Heat-bath dynamics of sequences of 5 letters with forbidden neighbours

Each site of an infinite chain holds one of a, b, c, d, e. There may be no string be, cd, dc, de, eb, ed or ee. All allowed configurations have equal weight. At rate 1 each site is redrawn given all the others. Bound the generator's gap Δ in equilibrium.

All bounds are rounded outwards (lower ones down, upper ones up). The percentage width comes from the printed bounds, as does the percentage after “at least”, which is rounded down.

Minus the generator is H = Σhᵢ, with projectors hᵢ = 1 − (conditional average over site i). In each context, with a dot for that site, the odds of a:b:c:d:e are
1:1:1:1:1 in a·a
1:1:1:1:0 in a·b b·a b·b
1:1:1:0:1 in a·c c·a c·c
1:1:0:1:0 in a·d b·d d·a d·b d·d
1:0:1:0:0 in a·e b·e c·e e·a e·b e·c e·e
1:1:1:0:0 in b·c c·b
1:1:0:0:0 in c·d d·c
Elsewhere its value is forced.
The moves connect all fillings of 2 or more sites, so only constants are invariant.

Path coupling gives Δ ≥ κ if a one-site difference between two copies always heals faster, by κ, than it spreads. The same update rule extends to forbidden configurations, so the copies may pass through those. The difference heals at rate 1, and spreads at the total variation by which it shifts a neighbour's law. When the site beyond is a, b, c, d, e, that is:
difference | either side | worst total
a/b | 1/5, 0, 1/4, 0, 0 | 1/2
a/c | 1/5, 1/4, 0, 1/3, 0 | 2/3
a/d | 2/5, 1/4, 1/2, 0, 1/2 | 1
a/e | 3/5, 1/2, 1/2, 2/3, 0 | 4/3
b/c | 1/4, 1/4, 1/4, 1/3, 0 | 2/3
b/d | 1/4, 1/4, 1/3, 0, 1/2 | 1
b/e | 1/2, 1/2, 1/3, 2/3, 0 | 4/3
c/d | 1/2, 1/3, 1/2, 1/3, 1/2 | 1
c/e | 1/2, 1/3, 1/2, 1/2, 0 | 1
d/e | 2/3, 2/3, 1/2, 2/3, 1/2 | 4/3
So κ = 1 − 4/3 = −1/3, which fails.

H² is H plus anticommutators, and only nearby ones can be negative. They obey {hᵢ,hⱼ} ≥ −c(hᵢ + hⱼ), with c the largest canonical correlation below 1 between the two sites, given the rest. The leading cases, one for each nonzero value:
context | joint weights | c²
a··a | [[1,1,1,1,1], [1,1,1,1,0], [1,1,1,0,1], [1,1,0,1,0], [1,0,1,0,0]] | 230400x⁴ − 80896x³ + 7920x² − 177x + 1 = 0, x = 0.193
a··b | [[1,1,1,1,0], [1,1,1,1,0], [1,1,1,0,0], [1,1,0,1,0], [1,0,1,0,0]] | 8640x³ − 2040x² + 89x − 1 = 0, x = 0.183
a··c | [[1,1,1,0,1], [1,1,1,0,0], [1,1,1,0,1], [1,1,0,0,0], [1,0,1,0,0]] | (8x − 1)(480x² − 76x + 1) = 0, x = (19 + √241)/240
a··d | [[1,1,0,1,0], [1,1,0,1,0], [1,1,0,0,0], [1,1,0,1,0], [1,0,0,0,0]] | 120x² − 25x + 1 = 0, x = (25 + √145)/240
a··e | [[1,0,1,0,0], [1,0,1,0,0], [1,0,1,0,0], [1,0,0,0,0], [1,0,1,0,0]] | 1/10
b··b | [[1,1,1,1,0], [1,1,1,1,0], [1,1,1,0,0], [1,1,0,1,0], [0,0,0,0,0]] | (36x − 1)(9x − 1) = 0, x = 1/9
b··c | [[1,1,1,0,1], [1,1,1,0,0], [1,1,1,0,1], [1,1,0,0,0], [0,0,0,0,0]] | 144x² − 28x + 1 = 0, x = (7 + √13)/72
b··e | [[1,0,1,0,0], [1,0,1,0,0], [1,0,1,0,0], [1,0,0,0,0], [0,0,0,0,0]] | 1/8
c··d | [[1,1,0,1,0], [1,1,0,1,0], [1,1,0,0,0], [0,0,0,0,0], [1,0,0,0,0]] | 72x² − 19x + 1 = 0, x = (19 + √73)/144
d··e | [[1,0,1,0,0], [1,0,1,0,0], [0,0,0,0,0], [1,0,0,0,0], [0,0,0,0,0]] | 1/6
So c ≤ 0.44: H² ≥ (1 − 2c)H gives Δ ≥ 0.12.

The transfer matrix on a, b, c, d, e is [[1,1,1,1,1], [1,1,1,1,0], [1,1,1,0,1], [1,1,0,1,0], [1,0,1,0,0]]. From (x + 1)(x⁴ − 5x³ + 4x² + 2x − 1) = 0 its top eigenvalue is 3.841, with eigenvector (1, 0.8761, 0.8280, 0.6605, 0.4760). Unrounded, these give P(a) = 0.321, P(b) = 0.246, P(c) = 0.220, P(d) = 0.140, P(e) = 0.073.

Upper bounds. A test function Σₓe^(ikx)uₓ gives Δ ≤ f/S, its Dirichlet form over its variance, per site. Below, [w] is 1 where the string w occurs and 0 elsewhere. For u = [d] − [e] at k = 0, f sums probability × rate × |change|² over one direction of each move that contributes: a(d→a)a 0.0218 × 1/5 × 1; a(d→a)b 0.0191 × 1/4 × 1; a(d→a)d 0.0144 × 1/3 × 1; a(d→b)a 0.0218 × 1/5 × 1; a(d→b)b 0.0191 × 1/4 × 1; a(d→b)d 0.0144 × 1/3 × 1; a(d→c)a 0.0218 × 1/5 × 1; a(d→c)b 0.0191 × 1/4 × 1; a(e→a)a 0.0218 × 1/5 × 1; a(e→a)c 0.0180 × 1/4 × 1; a(e→b)a 0.0218 × 1/5 × 1; a(e→b)c 0.0180 × 1/4 × 1; a(e→c)a 0.0218 × 1/5 × 1; a(e→c)c 0.0180 × 1/4 × 1; a(e→d)a 0.0218 × 1/5 × 4; b(d→a)a 0.0191 × 1/4 × 1; b(d→a)b 0.0167 × 1/4 × 1; b(d→a)d 0.0126 × 1/3 × 1; b(d→b)a 0.0191 × 1/4 × 1; b(d→b)b 0.0167 × 1/4 × 1; b(d→b)d 0.0126 × 1/3 × 1; b(d→c)a 0.0191 × 1/4 × 1; b(d→c)b 0.0167 × 1/4 × 1; c(e→a) 0.0329 × 1/4 × 1; c(e→b) 0.0329 × 1/4 × 1; c(e→c) 0.0329 × 1/4 × 1; d(d→a) 0.0365 × 1/3 × 1; d(d→b) 0.0365 × 1/3 × 1. S is the Fourier sum of the covariances at all distances, and both come from unrounded values. The best few distinct bounds from each length of string, with k the best multiple of π/2 or π/3 for each u:
u | mean | covariance at distance 0, 1, … | k | S | f | Δ ≤
[d] | 0.140 | 0.120, 0.0169, 0.00888 | 0 | 0.1802 | 0.1008 | 0.560
[a] − [e] | 0.248 | 0.332, −0.0576, 0.0156 | π | 0.48703 | 0.29223 | 0.601
[c] − [d] | 0.0800 | 0.354, 0.0873, 0.0341 | 0 | 0.630 | 0.285 | 0.453
[d] − [e] | 0.0673 | 0.208, 0.0319, 0.0201 | 0 | 0.329 | 0.165 | 0.502
[ae] | 0.0398 | 0.0382, −0.00158, 0.00111 | π | 0.0441 | 0.0474 | 1.08
[dd] | 0.0365 | 0.0351, 0.00816, 0.00114 | 0 | 0.0555 | 0.0613 | 1.11
Optimizing u on 2, 3, 4 sites (13, 52, 198 parameters, 0.1 s) gives Δ ≤ 0.362, 0.354, 0.354 at k = 0.

Lower bounds. Let εₘ be the least nonzero level of m consecutive terms with the worst fixed boundary. Terms more than 1 apart commute, so their products are ≥ 0, and ‖h‖ ≤ 1. Squaring the block and adding its translates, as Knabe did, then gives Δ ≥ (mεₘ − 1)/(m − 1). Gosset and Mozgunov's weights j(m + 1 − j) on the terms give (25/21)(ε₄ − 1/5) at m = 4. A semidefinite program also finds a γ for which H² − γH splits into positive m-term pieces and positive distant products, so Δ ≥ γ.
m | largest matrix | εₘ ≥ | that boundary | Knabe | Gosset–Mozgunov | unknowns in the program | γ | seconds
2 | 18 | 0.5605 | a…a | 0.121 | 0.121 | 76 | 0.167 | 0.1
3 | 70 | 0.4644 | a…a | 0.1966 | 0.228 | 1474 | 0.340 | 2
4 | 268 | 0.4317 | a…a | 0.242 | 0.275 | – | not run | 0.3

So 0.340 ≤ Δ ≤ 0.354, a width of 4.0% of the upper bound. The level ε₄ exceeds Δ by at least 21%.